Stark shift of cyclopropylamine at 50 kV/cm

Treat cyclopropylamine (SMILES NC1CC1), with the dihedral H–C–N–(lone pair) near 180°, as a rigid rotor with principal axes a, b and c, ignoring nuclear spin and any torsion or inversion (whose tunnelling can average away a component of a real dipole). Its calculated dipole (B3LYP/def2-SVPD) is 0.47 D along the a axis and 1.18 D along the c axis. With no angular momentum about the field, a state is a function of the field's direction n = (x, y, z) in the frame (a, b, c). In GHz, with its rounded rotational constants, a coupling of 0.5034 per D·kV/cm and L = −i n×∇ on the unit sphere,

H = 16.3 L_x² + 6.68 L_y² + 5.77 L_z² − 11.8x − 29.7z.

Bound its lowest eigenvalue E, and how well 50 kV/cm orients the dipole. All claims are about this model, not about experiment.

Bounds, including derived ones and any figure marked "at least", are rounded outwards (lower ones down, upper ones up), and the field term's minimum is rounded down. Gaps and percentages come from the printed bounds.

The field term alone gives E ≥ −31.9583. To use the kinetic energy, take Barta's bound E ≥ min Hψ/ψ with ψ = exp(k·n). The linear part of this local energy is (12.45k_x − 11.8)x + (22.98k_z − 29.7)z, when k_y = 0, and the rest is −16.3(n×k)_x² − 6.68(n×k)_y² − 5.77(n×k)_z². Cancelling the linear part, with k ≈ (0.948, 0, 1.29), proves E ≥ −32.5, worse than before. The better choice k = (0.4, 0, 0.76) has

Hψ/ψ ≈ −6.82x − 12.235z − 3.858x² + 4.061xz − 10.338y² − 1.069z².

Add 10.34(x² + y² + z² − 1), which is zero, and complete the squares:

6.482(x + 0.3133z − 0.5261)² + 0.00192y² + 8.635(z − 0.5847)² − 15.087.

Done in exact fractions, this gives E ≥ −15.09.

From above, k = (0.6, 0, 1) has |⟨n⟩| = coth 2|k| − 1/(2|k|) = 0.590276, with |k| = 1.16619, and energy (0.590276/1.16619)(6.225·0.6² + 11.49·1² − 11.8·0.6 − 29.7·1). Hence E ≤ −11.66.

For a convergent ladder, keep the spherical harmonics up to J, and within the rest replace the field term by its minimum, about −31.9583. That lowers H and leaves only shell J + 1 coupled; higher shells lie above 5.77(J + 2)(J + 3) − 31.9583. At J = 0 the coupled levels solve E = −11.8²/[3(−19.51 − E)] − 29.7²/[3(−8.98 − E)], the rest of shell 1 lies at −9.89, and the bound is the least of all these.

J | lower | Ritz (upper) | gap/|E| | time
0 | −26 | 0 | 220% | 4 ms
1 | −12.9 | −10.7 | 19% | 6 ms
2 | −11.822 | −11.771 | 0.43% | 5 ms
3 | −11.80718 | −11.80660 | 0.0049% | 5 ms
4 | −11.807065 | −11.807061 | 3.4×10⁻⁵% | 8 ms
5 | −11.807065 | −11.807064 | 8.5×10⁻⁶% | 8 ms

So the exponentials miss E by 28% from below and 1.2% from above, and the ladder passes them at J = 1 and J = 2. Second-order perturbation theory, −(11.8²/12.45 + 29.7²/22.98)/3 = −16.52, is too low by at least 4.7. Harmonic libration about the field, with quanta 20.66 and 30.82, gives half their sum less 31.9583, or −6.22, too high by at least 5.5. Taken alone, the dipole along a gives [−3.1610, −3.1609] and the dipole along c gives [−9.9230, −9.9229]; their sum is too low by at least 1.2.

E is concave in the field, and its slope against the relative field is −√(11.8² + 29.7²)⟨cos⟩, for the angle between dipole and field. At 49.5 and 50.5 kV/cm it is at least −11.62067 and −11.99417, against at most −11.80706 midway. So (−11.62067 + 11.80706)/0.01 ≤ √(11.8² + 29.7²)⟨cos⟩ ≤ (−11.80706 + 11.99417)/0.01, and for cyclopropylamine ⟨cos⟩ lies in [0.5832, 0.5855]. The last Ritz state has ⟨n⟩ = (0.305, 0, 0.508), uncertified, for a dipole along (0.369, 0, 0.929). The next eigenvalue of this H, 12.45 above E without a field, lies in [7.784133, 7.784134] by the last row's matrices, which is 19.5911 to 19.5912 above it.

Gaps and ratios use the printed bounds unless stated. Intermediate decimals and uncertified values are each rounded from full precision. The comparisons with E use the table's best bounds, which are tighter than the worked exponentials'.